Bottom of the lowest band, from local energies, in a one-dimensional lattice without a centre of inversion

A particle in the infinite continuum has H = −∇² + V, where

V = 1.5 C₁ + C₂ − 0.8 C₃ + 0.6 C₄
C₁ = cos x
C₂ = cos 2x
C₃ = sin 2x
C₄ = cos 3x

Here x is the position times the lattice's wave number b, and energies are in units of ħ²b²/2m. Bound the least energy E₀, which is measured from V's mean.

Bounds are rounded outwards (lower ones down, upper ones up). Percentages come from the printed numbers.

Term by term V ≥ −(1.5×1 + 1×1 + 0.8×1 + 0.6×1) = −3.9, and subdividing the cell proves V ≥ v = −1.5. To improve on E₀ ≥ −1.5, write H = (∇ + ∇S)†·(∇ + ∇S) + ε, with S real and periodic. Here ε = V + ∇²S − |∇S|² is the local energy of exp(−S). The first term is nonnegative and annihilates exp(−S), so min ε ≤ E₀ ≤ max ε (Barta).

Build S from C₁, C₂, C₃ and C₄. Each symmetrized wave C below has −∇²C = tC, so its coefficient in ∇Cᵢ·∇Cⱼ is that in CᵢCⱼ times (tᵢ + tⱼ − t)/2.

wave | t | size at most
C₁ | 1 | 1
C₂ | 4 | 1
C₃ | 4 | 1
C₄ | 9 | 1
C₅ = sin x | 1 | 1
C₆ = sin 3x | 9 | 1
C₇ = cos 4x | 16 | 1
C₈ = sin 4x | 16 | 1
C₉ = cos 5x | 25 | 1
C₁₀ = sin 5x | 25 | 1
C₁₁ = cos 6x | 36 | 1

C₁² = 1/2 + (1/2) C₂, so |∇C₁|² = 1/2 − (1/2) C₂
C₁C₂ = (1/2) C₁ + (1/2) C₄, so ∇C₁·∇C₂ = C₁ − C₄
C₁C₃ = (1/2) C₅ + (1/2) C₆, so ∇C₁·∇C₃ = C₅ − C₆
C₁C₄ = (1/2) C₂ + (1/2) C₇, so ∇C₁·∇C₄ = (3/2) C₂ − (3/2) C₇
C₂² = 1/2 + (1/2) C₇, so |∇C₂|² = 2 − 2 C₇
C₂C₃ = (1/2) C₈, so ∇C₂·∇C₃ = −2 C₈
C₂C₄ = (1/2) C₁ + (1/2) C₉, so ∇C₂·∇C₄ = 3 C₁ − 3 C₉
C₃² = 1/2 − (1/2) C₇, so |∇C₃|² = 2 + 2 C₇
C₃C₄ = −(1/2) C₅ + (1/2) C₁₀, so ∇C₃·∇C₄ = −3 C₅ − 3 C₁₀
C₄² = 1/2 + (1/2) C₁₁, so |∇C₄|² = 9/2 − (9/2) C₁₁

For S = s₁C₁ + s₂C₂ + s₃C₃ + s₄C₄, ε has mean −0.5 s₁² − 2 s₂² − 2 s₃² − 4.5 s₄², and its terms include C₁ times 1.5 − s₁ − 2 s₁s₂ − 6 s₂s₄, C₂ times 1 − 4 s₂ + 0.5 s₁² − 3 s₁s₄, C₃ times −0.8 − 4 s₃ and C₄ times 0.6 − 9 s₄ + 2 s₁s₂.

The coefficients 1.5, 0.25, −0.2 and 1/15 would make ∇²S cancel V. Tuned for a term-by-term estimate, S = 0.35 C₁ + 0.24 C₂ − 0.2 C₃ + 0.085 C₄ gives
ε = −0.2889625 + 0.8596 C₁ + 0.012 C₂ + 0.003 C₄ + 0.038 C₅ − 0.14 C₆ + 0.12445 C₇ − 0.192 C₈ + 0.1224 C₉ − 0.102 C₁₀ + 0.0325125 C₁₁.
The waves add up to at most 1.6260 in size, so E₀ ≥ −1.915, which is no better than v.

Tuned for the true minimum, S = 0.65 C₁ + 0.22 C₂ − 0.17 C₃ + 0.073 C₄ gives
ε = −0.3898305 + 0.46764 C₁ + 0.1889 C₂ − 0.12 C₃ + 0.229 C₄ + 0.14654 C₅ − 0.221 C₆ + 0.18135 C₇ − 0.1496 C₈ + 0.09636 C₉ − 0.07446 C₁₀ + 0.0239805 C₁₁.
At x = π, ε ≈ −0.789, and subdivision proves −0.792 ≤ ε ≤ 0.94 everywhere.

Since min ε is concave in S, it can be maximized numerically, and then proved by subdivision. The listed waves join S in order of their terms' sizes in the last ε above. The shortfall is measured from the upper end of −0.66029 ≤ E₀ ≤ −0.66028, which Ritz's method and a Schur complement give in 53 fully symmetric functions (the ground state is positive, so it has that symmetry).

waves in S | rounded coefficients of C₁, C₂, C₃, C₄ | E₀ ≥ | relative shortfall | time
C₁, C₂, C₃ and C₄ | 0.64, 0.21, −0.17, 0.073 | −0.785 | 19% | 6 ms
+ C₆, C₇ | 0.62, 0.21, −0.21, 0.090 | −0.757 | 15% | 10 ms
+ C₅, C₈, C₉ | 0.80, 0.21, −0.12, 0.086 | −0.684 | 3.6% | 25 ms
+ C₁₀, C₁₁ | 0.85, 0.23, −0.12, 0.096 | −0.6680 | 1.2% | 21 ms
+ 11 more from the previous row's ε | 0.89, 0.25, −0.11, 0.11 | −0.6616 | 0.20% | 47 ms

Add one wave to C₁, C₂, C₃ and C₄ and optimize again, for six of the seven others. C₅ with a rounded coefficient of 0.21 gives E₀ ≥ −0.725 (removing 48% of the shortfall), C₆ with −0.011 gives −0.781 (3.2%), C₇ with 0.0024 gives −0.780 (4.0%), C₈ with 0.0028 gives −0.778 (5.6%) and C₁₀ with −0.0020 gives −0.755 (24%). C₉ removes little or nothing.

Second-order perturbation theory gives −1.5²×(1/2)/1 − 1²×(1/2)/4 − 0.8²×(1/2)/4 − 0.6²×(1/2)/9 ≈ −1.350, which is provably too low, by about 104% of |E₀|.